The order of the low levels of Li₂⁴⁺ beside two charges −1/2 (line, R = 0.8 bohr)

Two electrons move in the continuum around fixed point charges: X(1), Li(1), Li(2) and X(2) lie on a line in that order, with spacing R, where R = 0.8. In atomic units Ĥ = h₁ + h₂ + 1/r₁₂, with h = −∇²/2 + (1/2)/r_X(1) − 3/r_Li(1) − 3/r_Li(2) + (1/2)/r_X(2). Energies omit the Coulomb energy among the centres, −2·(3/2)/0.8 + 9/0.8 − 2·(3/2)/1.6 + (1/4)/2.4 ≈ 5.729. The point group is D∞h, of whose rotations about the z axis only multiples of 45° are used to sort the states. Levels are numbered 1¹Σg⁺, 2¹Σg⁺, … in each sector. How much of their order can be proved?

Bounds are rounded outwards (lower ones down, upper ones up). Gaps come from the printed numbers.

The states of h below −0.64 are counted by the eigenvalues above 1 of its Birman–Schwinger kernel. Expanding that in 2024 Sturmians, with a bound on the rest, shows that eigenvalue number 31 is at most 0.945, so there are only 30: 6×σg + 4×σu + 4×πu + 2×πg + 2×δg + φu + δu. Gaussian orbitals |i⟩ approximate those, and πu + πg + σu + 2×σg more allow for correlation. Bounds on their residuals prove h ≥ Σ eᵢ|i⟩⟨i| − 0.64(1 − P), where P projects on all 37. These are the main ones used below, with their radius about the centre of |charge|, their mean inverse distance from each kind of centre (which shows where they sit) and their e:

orbital | √⟨r²⟩ | ⟨1/r_X(1)⟩ | ⟨1/r_Li(1)⟩ | e
1σg | 0.566 | 0.88 | 2.32 | −8.241
1σu | 0.739 | 0.98 | 2.21 | −5.216
1πu | 1.17 | 0.69 | 1.04 | −2.999
2σg | 1.66 | 0.62 | 0.82 | −2.428
2σu | 2.2 | 0.58 | 0.65 | −1.672
1πg | 2.1 | 0.57 | 0.61 | −1.450
3σg | 2.1 | 0.69 | 0.64 | −1.415
1δg | 2.2 | 0.46 | 0.54 | −1.402
2πu | 2.8 | 0.40 | 0.49 | −1.340
4σg | 3.4 | 0.36 | 0.42 | −1.164

Without repulsion a configuration has its bare energy, the sum of its e. A state with an electron outside P is only known to lie above −8.241 − 0.64 = −8.881, a ceiling on every bound from these orbitals. Bazley's projection restores part of the repulsion: by Cauchy–Schwarz, 1/r₁₂ is at least the operator that is (Q r₁₂ Q)⁻¹ on a set Q of configurations and 0 elsewhere, so that replacement lowers every level. Here Q holds all 1369 products, and the true Ĥ in the same space gives upper bounds (54 s). Each gap is relative to the level's distance below the one-electron ion at −8.239.

level | leading configuration (uncertified) | its bare energy | lower | upper | gap
1¹Σg⁺ | (1σg)² 98% | −8.241 − 8.241 = −16.482 | −14.875 | −14.770 | 1.6%
1³Σu⁺ | 1σg 1σu over 99% | −8.241 − 5.216 = −13.457 | −12.382 | −12.357 | 0.61%
1¹Σu⁺ | 1σg 1σu 97% | −8.241 − 5.216 = −13.457 | −11.709 | −11.531 | 5.4%
1³Πu | 1σg 1πu 98% | −8.241 − 2.999 = −11.240 | −10.367 | −10.342 | 1.2%
1¹Πu | 1σg 1πu 94% | −8.241 − 2.999 = −11.240 | −10.255 | −10.194 | 3.1%
1³Σg⁺ | 1σg 2σg 97% | −8.241 − 2.428 = −10.669 | −10.008 | −9.994 | 0.80%
2¹Σg⁺ | 1σg 2σg 94% | −8.241 − 2.428 = −10.669 | −9.942 | −9.909 | 2.0%
2³Σu⁺ | 1σg 2σu 95% | −8.241 − 1.672 = −9.913 | −9.406 | −9.387 | 1.7%
2¹Σu⁺ | 1σg 2σu 90% | −8.241 − 1.672 = −9.913 | −9.375 | −9.335 | 3.6%
3¹Σg⁺ | 1σg 3σg 71% | −8.241 − 1.415 = −9.656 | −9.195 | −9.152 | 4.7%
1³Πg | 1σg 1πg 90% | −8.241 − 1.450 = −9.691 | −9.171 | −9.150 | 2.3%
1¹Πg | 1σg 1πg 89% | −8.241 − 1.450 = −9.691 | −9.168 | −9.146 | 2.4%
1³Δg | 1σg 1δg 91% | −8.241 − 1.402 = −9.643 | −9.167 | −9.136 | 3.5%
1¹Δg | 1σg 1δg 90% | −8.241 − 1.402 = −9.643 | −9.166 | −9.132 | 3.8%
2³Πu | 1σg 2πu 90% | −8.241 − 1.340 = −9.581 | −9.155 | −9.137 | 2.0%
2³Σg⁺ | 1σg 3σg 86% | −8.241 − 1.415 = −9.656 | −9.139 | −9.118 | 2.4%
2¹Πu | 1σg 2πu 83% | −8.241 − 1.340 = −9.581 | −9.131 | −9.100 | 3.6%
4¹Σg⁺ | 1σg 4σg 75% | −8.241 − 1.164 = −9.405 | −9.057 | −9.013 | 5.7%
3³Σg⁺ | 1σg 4σg 89% | −8.241 − 1.164 = −9.405 | −9.051 | −9.038 | 1.6%
5¹Σg⁺ | (1σu)² 62% | −5.216 − 5.216 = −10.432 | −9.032 | −8.953 | 11%

The same calculation puts every other level at −8.881 or above, so exactly 7·1 + 4·2 + 5·3 + 4·6 = 54 states lie lower, counting each level's spin and spatial degeneracy. The proved order is 1¹Σg⁺ < 1³Σu⁺ < 1¹Σu⁺ < 1³Πu < 1¹Πu < 1³Σg⁺ < 2¹Σg⁺ < 2³Σu⁺ < 2¹Σu⁺ < {3¹Σg⁺, 1³Πg, 1¹Πg, 1³Δg, 1¹Δg, 2³Πu, 2³Σg⁺, 2¹Πu} < {4¹Σg⁺, 3³Σg⁺, 5¹Σg⁺}, with chains of overlapping enclosures in braces. Within braces, 3¹Σg⁺, 1³Πg and 1¹Πg lie below 2³Σg⁺ and 2¹Πu; 1³Δg, 1¹Δg and 2³Πu lie below 2¹Πu; 3³Σg⁺ lies below 5¹Σg⁺. Repulsion puts 3³Σg⁺ below 5¹Σg⁺, although 1σg 4σg starts 1.027 above (1σu)².

Separate Temple–Lehmann bounds with correlated Gaussians narrow 1¹Σg⁺ to [−14.7774138, −14.7774034], 1³Σu⁺ to [−12.3598542, −12.3598397], 1¹Σu⁺ to [−11.5512633, −11.5512313] and 2¹Σg⁺ to [−9.91731, −9.91711].

Where one configuration makes up at least half of both a triplet and a singlet of the same symmetry, the best of these enclosures test Hund's rule. The means are those of the pure configuration in each spin:

configuration | levels | ⟨r₁₂⟩ | ⟨1/r₁₂⟩ | singlet − triplet | lower level
1σg 1σu | 1³Σu⁺, 1¹Σu⁺ | 1.02, 0.665 | 1.12, 2.06 | [0.8085764, 0.8086229] | triplet
1σg 1πu | 1³Πu, 1¹Πu | 1.26, 1.14 | 0.934, 1.15 | [0.087, 0.173] | triplet
1σg 2σg | 1³Σg⁺, 2¹Σg⁺ | 1.65, 1.63 | 0.703, 0.825 | [0.07669, 0.09089] | triplet
1σg 2σu | 2³Σu⁺, 2¹Σu⁺ | 2.16, 2.15 | 0.553, 0.613 | [0.012, 0.071] | triplet
1σg 1πg | 1³Πg, 1¹Πg | 2.03, 2.02 | 0.592, 0.610 | [−0.018, 0.025] | undecided
1σg 1δg | 1³Δg, 1¹Δg | 2.16, 2.15 | 0.544, 0.552 | [−0.030, 0.035] | undecided
1σg 2πu | 2³Πu, 2¹Πu | 2.68, 2.67 | 0.466, 0.512 | [0.006, 0.055] | triplet
1σg 3σg | 2³Σg⁺, 3¹Σg⁺ | 2.03, 2.03 | 0.605, 0.635 | [−0.077, −0.013] | singlet
1σg 4σg | 3³Σg⁺, 4¹Σg⁺ | 3.26, 3.26 | 0.382, 0.418 | [−0.019, 0.038] | undecided